Relaxation rate of a facilitated spin chain with a softened constraint

In equilibrium the sites of an infinite chain independently hold 0 or 1, with probabilities 2/3 and 1/3. Site i is redrawn at rate 1 if at least one of the sets {i − 1} and {i + 2, i + 3} holds only 1's, and at rate 1/20 otherwise. Bound the generator's gap Δ.

All bounds are rounded outwards (lower ones down, upper ones up). The percentage width comes from the printed bounds, as does the percentage after “at least”, which is rounded down.

Minus the generator is H = Σhᵢ, where hᵢ = g(1 − average over site i), and the rate g depends on the context, which is written with a dot for that site. Comparison with independent sites gives Δ ≥ 1/20.

On 2 free sites (in parentheses) between fixed ones, the nonzero blocks of H are
0(00,01,10,11)000 (and 4 more with this spectrum): [[2,−1,−1,0], [−2,3,0,−1], [−2,0,22,−20], [0,−2,−40,42]]/60, characteristic polynomial x(20x − 1)(600x² − 660x + 41), eigenvalues 0, 1/20, (33 − √843)/60, (33 + √843)/60
0(00,01,10,11)011: [[21,−20,−1,0], [−40,41,0,−1], [−2,0,22,−20], [0,−2,−40,42]]/60, eigenvalues 0, 1/20, 1, 21/20
0(00,01,10,11)110 (and 6 more with this spectrum): [[21,−1,−20,0], [−2,22,0,−20], [−40,0,60,−20], [0,−40,−40,80]]/60, characteristic polynomial x(x − 1)(60x² − 123x + 25), eigenvalues 0, 0.229, 1, 1.82
0(00,01,10,11)111 (and 2 more with this spectrum): [[2,−1,−1,0], [−2,3,0,−1], [−2,0,3,−1], [0,−2,−2,4]]/3, eigenvalues 0, 1 (×2), 2

On 3 free sites, the slowest blocks of H are
0(000,001,010,011,100,101,110,111)000 (and 2 more with this spectrum): [[3,−1,−1,0,−1,0,0,0], [−2,4,0,−1,0,−1,0,0], [−2,0,23,−20,0,0,−1,0], [0,−2,−40,43,0,0,0,−1], [−2,0,0,0,23,−1,−20,0], [0,−2,0,0,−2,24,0,−20], [0,0,−2,0,−40,0,62,−20], [0,0,0,−2,0,−40,−40,82]]/60, characteristic polynomial x(20x − 1)(20x − 21)(600x² − 660x + 41)(18000x³ − 39600x² + 11895x − 707), eigenvalues 0, 1/20, (33 − √843)/60, 0.0799, 0.265, …
0(000,001,010,011,100,101,110,111)011: [[22,−20,−1,0,−1,0,0,0], [−40,42,0,−1,0,−1,0,0], [−2,0,23,−20,0,0,−1,0], [0,−2,−40,43,0,0,0,−1], [−2,0,0,0,42,−20,−20,0], [0,−2,0,0,−40,62,0,−20], [0,0,−2,0,−40,0,62,−20], [0,0,0,−2,0,−40,−40,82]]/60, characteristic polynomial x(20x − 1)(x − 1)(20x − 21)(600x² − 660x + 41)(600x² − 1860x + 1301), eigenvalues 0, 1/20, (33 − √843)/60, 1, (33 + √843)/60, …

Upper bounds. A test function Σₓe^(ikx)uₓ gives Δ ≤ f/S, its Dirichlet form over its variance, per site. Below, [w] is 1 where the string w occurs and 0 elsewhere. For u = [00000] at k = 0, f sums probability × rate × |change|² over one direction of each move that contributes: 0000(1→0)0000 256/19683 × 1/30 × 25; 0000(1→0)0001 128/19683 × 1/30 × 16; 0000(1→0)001 64/6561 × 1/30 × 9; 0000(1→0)010 64/6561 × 1/30 × 4; 0000(1→0)011 32/6561 × 2/3 × 4; 0000(1→0)10 32/2187 × 1/30 × 1; 0000(1→0)110 32/6561 × 1/30 × 1; 0000(1→0)111 16/6561 × 2/3 × 1; 1000(1→0)0000 128/19683 × 1/30 × 16; 1000(1→0)0001 64/19683 × 1/30 × 9; 1000(1→0)001 32/6561 × 1/30 × 4; 1000(1→0)010 32/6561 × 1/30 × 1; 1000(1→0)011 16/6561 × 2/3 × 1; 100(1→0)0000 64/6561 × 1/30 × 9; 100(1→0)0001 32/6561 × 1/30 × 4; 100(1→0)001 16/2187 × 1/30 × 1; 10(1→0)0000 32/2187 × 1/30 × 4; 10(1→0)0001 16/2187 × 1/30 × 1; 1(1→0)0000 16/729 × 2/3 × 1. S is the Fourier sum of the covariances at all distances, and both come from unrounded values. The best few distinct bounds from each length of string, with k the best multiple of π/2 or π/3 for each u:
u | mean | covariance at distance 0, 1, … | k | S | f | Δ ≤
[0] | 2/3 | 2/9 | 0 | 2/9 | 118/1215 | 59/135
[00] | 4/9 | 20/81, 8/81 | 0 | 4/9 | 16/135 | 4/15
[01] | 2/9 | 14/81, −4/81 | π | 22/81 | 86/1215 | 43/165
[000] | 8/27 | 152/729, 80/729, 32/729 | 0 | 376/729 | 0.0984 | 0.191
[001] | 4/27 | 92/729, −16/729, −16/729 | π | 92/729 | 100/2187 | 25/69
[0000] | 16/81 | 1040/6561, 608/6561, 320/6561, 128/6561 | 0 | 3152/6561 | 0.0782 | 0.163
[00000] | 32/243 | 0.114, 0.0704, 0.0412, 0.0217, … | 0 | 0.398 | 0.0613 | 0.155
[000000] | 64/729 | 0.0801, 0.0508, 0.0313, 0.0183, … | 0 | 0.3079 | 0.04744 | 0.155
Optimizing u on 2, 3, 7, 9 sites (2, 4, 64, 256 parameters, 0.8 s) gives Δ ≤ 0.2601, 0.184, 0.1190, 0.1177 at k = 0.

Lower bounds. Let εₘ be the least nonzero level of m consecutive terms with the worst fixed boundary. Terms more than 3 apart commute, so their products are ≥ 0, and ‖h‖ ≤ 1. Squaring the block and adding its translates, as Knabe did, then gives Δ ≥ (mεₘ − 3²)/(m − 3), which no length below makes positive. More flexibly, a semidefinite program makes Σᵢⱼhᵢhⱼ/(m − |i − j|) − γΣhᵢ/m + Y⊗1 − 1⊗Y ≥ 0 on the block, where Y acts on the excited states of m − 1 terms, within each class of strings that they connect. Over all translates Y cancels and only distant products are missing, so H² ≥ γH and Δ ≥ γ.
m | largest matrix | εₘ ≥ | that boundary | unknowns in Y | γ | seconds
4 | 16 | 0.0686 | 0…000 | 448 | 0.00796 | 0.2
5 | 32 | 0.0754 | 0…000 | 1920 | 0.105 | 3
6 | 64 | 0.0822 | 0…000 | 7936 | 0.1138 | 88
7 | 128 | 0.0854 | 0…000 | – | not run | 0.2
8 | 256 | 0.0870 | 0…000 | – | not run | 0.7

What mattered at m = 5. Each version of that inequality is limited by a worst block state (uncertified), whose products at distance 0, 1, … add up to about the best γ, in units of its energy. With Y = 0 it has 74.2, 0.3, 3.2, 22.0, 0.3% of its energy on successive terms (averaged over degenerate states), whereas Y forces equal shares.
version | % of its energy in the leading contexts | products by distance | γ
Y = 0 | 0·011: 22, 1·010: 16, 0·000: 14, 0·111: 11, the rest: 37 | 0.591, 0.075, −0.176, −0.967, 0.001 | none
no products beyond distance 3 | 0·000: 20, 0·100: 11, 0·011: 10, 1·100: 9, the rest: 50 | 0.5785, −0.2943, −0.0087, −0.2208 | 0.0547
full | 0·000: 61, 1·000: 11, 0·001: 8, 0·011: 6, the rest: 14 | 0.305, −0.130, −0.015, −0.064, 0.011 | 0.105

So 0.1138 ≤ Δ ≤ 0.1177, a width of 3.3% of the upper bound. The level ε₈ ≤ 0.0871, with 58, 8, 16, 9, 4, 3, 2, <1% of its energy on successive terms (averaged over its degenerate states), lies at least 23% below Δ: the ends put it inside the bulk gap.